Error bounds on the dipole moment μ_z of HPP⁻

HPP⁻ lies in the yz plane, with z pointing from P to P′ and H on the +y side. It has P–H = 1.50 Å, P–P′ = 2.02 Å and ∠HPP′ = 108°. Ĥ is the Coulomb Hamiltonian of 8 electrons (24 more are frozen) in 7 orbitals: 11a′² 12a′² 3a″² 13a′² of Hartree–Fock (RHF) in aug-cc-pVDZ, and the span of their 3 most occupied MP2 natural virtuals. Its rounded integrals define a finite-basis problem, not the continuum one. Energies are in mEh, with totals counted from E(RHF) = −682.044 Eh. The Fock levels are 11a′ −263 (44% on P), 12a′ −174 (54% on P), 3a″ −137 (62% on P), 13a′ −68 (82% on P′), 4a″ 270 (60% on P′), 14a′ 500 and 15a′ 520 (54% on P′). Percentages are uncertified weights of orbitals on atoms and, below, of vectors in excitations i → a of the RHF determinant (only the largest are listed).

ψ is the lowest of 260 ¹A′ states (in Cs), and A is the dipole moment μ_z, Σqz over all charges q, about the centre of nuclear charge (in D). Operators are projected on these states. Enclose ⟨A⟩ in ψ from the means E, a and standard deviations σ, Δ of Ĥ, A in trial states φ: Ritz vectors in the Hartree–Fock determinant's Krylov spaces. A sharp floor under the second level may be used. Bounds are rounded outwards. Widths are taken from the printed bounds; other table entries, intermediate steps and diagnostics use unrounded values.

As an exception, ratios quoted in the text come from the printed numbers. Bounds on sin θ and the margin after ± are rounded up, and the worst-case cos θ down.

The one-electron matrix of A has the rounded eigenvalues −6.26, −6.04, −4.51, 1.08, 1.48, 4.48, 7.13, and the frozen electrons add −0.59. Filling the unrounded ones from either end with 4 pairs gives A₋ = −32.1 ≤ A ≤ A₊ = 27.8. Shell by shell, RHF gives −0.589 (frozen electrons) + 2×1.458 (11a′) + 2×0.255 (12a′) + 2×0.952 (3a″) − 2×2.915 (13a′) ≈ −1.09. The determinant's Δ² = 2×4.39² (3a″ → 4a″) + 2×3.64² (12a′ → 15a′) + 2×3.46² (13a′ → 14a′) + 2×1.63² (11a′ → 15a′) + 2×0.894² (13a′ → 15a′) + 2×0.708² (11a′ → 14a′) + … ≈ 9.85², and its σ² = 212² is 18% 12a′ 3a″ → 4a″ 15a′, 16% 3a″² → 4a″² and 11% 12a′ 13a′ → 14a′ 15a′. The second ¹A′ level (76% 13a′² → 4a″²), rounded down, is β = 158. A verified Cholesky factorization of Ĥ − β plus a rank-one term proves that only ψ lies below it (this step needs the whole matrix, and is not timed below).

Write ψ = φ cos θ + χ sin θ, with χ ⊥ φ. Any admixture of levels above β adds to the spread of φ's energy, so (Temple, Eckart) tan θ ≤ σ/(β − E), which for Krylov 2 is 80.15/(158 + 44.2): at worst, sin θ = 0.3685 and cos θ = 0.9296. If B ⪰ 0 has mean b in φ, Cauchy–Schwarz gives ⟨B⟩ ≥ ⟨ψ|B|φ⟩²/b ≥ (b cos θ − Δ sin θ)²/b for a positive bracket (Weinhold). Here a = −1.07 and Δ = 7.966. For B = A + 32.1 the bracket is 31.03×0.9296 − 7.966×0.3685 = 25.91, so ⟨A⟩ ≥ −32.1 + 25.91²/31.03 ≈ −10.5. For B = 27.8 − A the bracket is 28.87×0.9296 − 7.966×0.3685 = 23.90, so ⟨A⟩ ≤ 27.8 − 23.90²/28.87 ≈ 8.1. Without Δ, the bound a ± (A₊ − A₋) sin θ = −1.07 ± 22.1 is 2.4 times as wide.

The same steps for each trial state, with the milliseconds taken to find it, give:
φ | dimension | ms | E | σ | a | Δ | sin θ ≤ | lower | upper
RHF | 1 | <0.1 | 0.0 | 212 | −1.09 | 9.85 | 0.802 | −28.5 | 24.8
Krylov 2 | 2 | 0.2 | −44.2 | 80.2 | −1.07 | 7.97 | 0.369 | −10.5 | 8.1
Krylov 4 | 4 | 0.3 | −51.1 | 29.5 | −1.16 | 7.58 | 0.140 | −3.9 | 1.5
Krylov 6 | 6 | 0.4 | −52.0 | 9.41 | −1.22 | 7.65 | 0.0448 | −2.0 | −0.4
Krylov 8 | 8 | 0.5 | −52.1 | 3.14 | −1.26 | 7.65 | 0.0150 | −1.50 | −1.02
Krylov 12 | 12 | 0.8 | −52.1 | 0.187 | −1.280 | 7.65 | 0.000893 | −1.294 | −1.266
Krylov 16 | 16 | 1 | −52.1 | 0.00931 | −1.2807 | 7.65 | 4.43×10⁻⁵ | −1.2814 | −1.2800

The RHF value, −1.08882, is first excluded by Krylov 12, and Krylov 16 proves that correlation in this space lowers ⟨A⟩ by 0.1911 to 0.1926 D. ⟨A⟩ is negative, as Krylov 6 is the first to prove. The width at Krylov 16 is 0.73% of 0.192, the distance from RHF's −1.089 to the uncertified true −1.281.

Diagonalization (uncertified) gives E₀ = −52.08 and ⟨A⟩ = −1.28073, and locates the slack. For some of the trial states, the table compares the bound on sin θ that an exact E₀ would allow with the true value, and then shows what the error χ is made of and how much it changes ⟨A⟩:
φ | E − E₀ | Eckart's √((E − E₀)/(β − E₀)) | true sin θ | χ | unsigned cosine of χ and (A − a)φ | linear term, sin 2θ ⟨χ, Aφ⟩ | ⟨A⟩ − a
Krylov 2 | 7.9 | 0.20 | 0.13 | 62% doubles | 0.13 | −0.26 | −0.21
Krylov 4 | 0.96 | 0.068 | 0.048 | 50% singles | 0.17 | −0.12 | −0.12
Krylov 6 | 0.11 | 0.023 | 0.018 | 71% singles | 0.21 | −0.056 | −0.057
Krylov 8 | 0.015 | 0.0086 | 0.0065 | 55% singles | 0.20 | −0.020 | −0.020
Krylov 12 | 3.4×10⁻⁵ | 0.00041 | 0.00023 | 57% doubles | 0.22 | −0.00080 | −0.00080

At Krylov 4, the bound on sin θ is 2.9 times the truth: it allows for an error only 210 above E₀, while the root-mean-square excitation is 610.

With Krylov 16's sin θ ≤ 4.43×10⁻⁵, other observables are bounded too:
observable | range | RHF | a | Δ | lower | upper
P–P′ midpoint density, the density of all electrons halfway between those nuclei (in a₀⁻³) | [0.0809, 0.1525] | 0.1498 | 0.1489733 | 0.0112 | 0.1489723 | 0.1489744
kinetic energy, ½Σp² over the 8 active electrons (in Eh) | [8.91, 14.58] | 9.6766 | 9.71538 | 0.747 | 9.71531 | 9.71545

Varying P–P′, with new orbitals, Krylov 16 gives:
P–P′ | β − E | σ | sin θ ≤ | range | a | Δ | lower | upper
1.80 Å | 261 | 0.00754 | 2.90×10⁻⁵ | [−32.4, 23.5] | −1.00628 | 7.23 | −1.00670 | −1.00586
2.02 Å | 210 | 0.00931 | 4.43×10⁻⁵ | [−32.1, 27.8] | −1.2807 | 7.65 | −1.2814 | −1.2800
2.40 Å | 156 | 0.0714 | 0.000459 | [−37.3, 33.2] | −1.139 | 8.10 | −1.147 | −1.131
2.70 Å | 124 | 0.0916 | 0.000737 | [−37.8, 39.1] | −0.542 | 8.24 | −0.554 | −0.529
3.20 Å | 94 | 0.164 | 0.00174 | [−25.5, 51.2] | 1.179 | 7.66 | 1.152 | 1.207

So ⟨A⟩ is lower at 2.02 Å than at any other value shown, and it has opposite signs at 2.70 Å and 3.20 Å.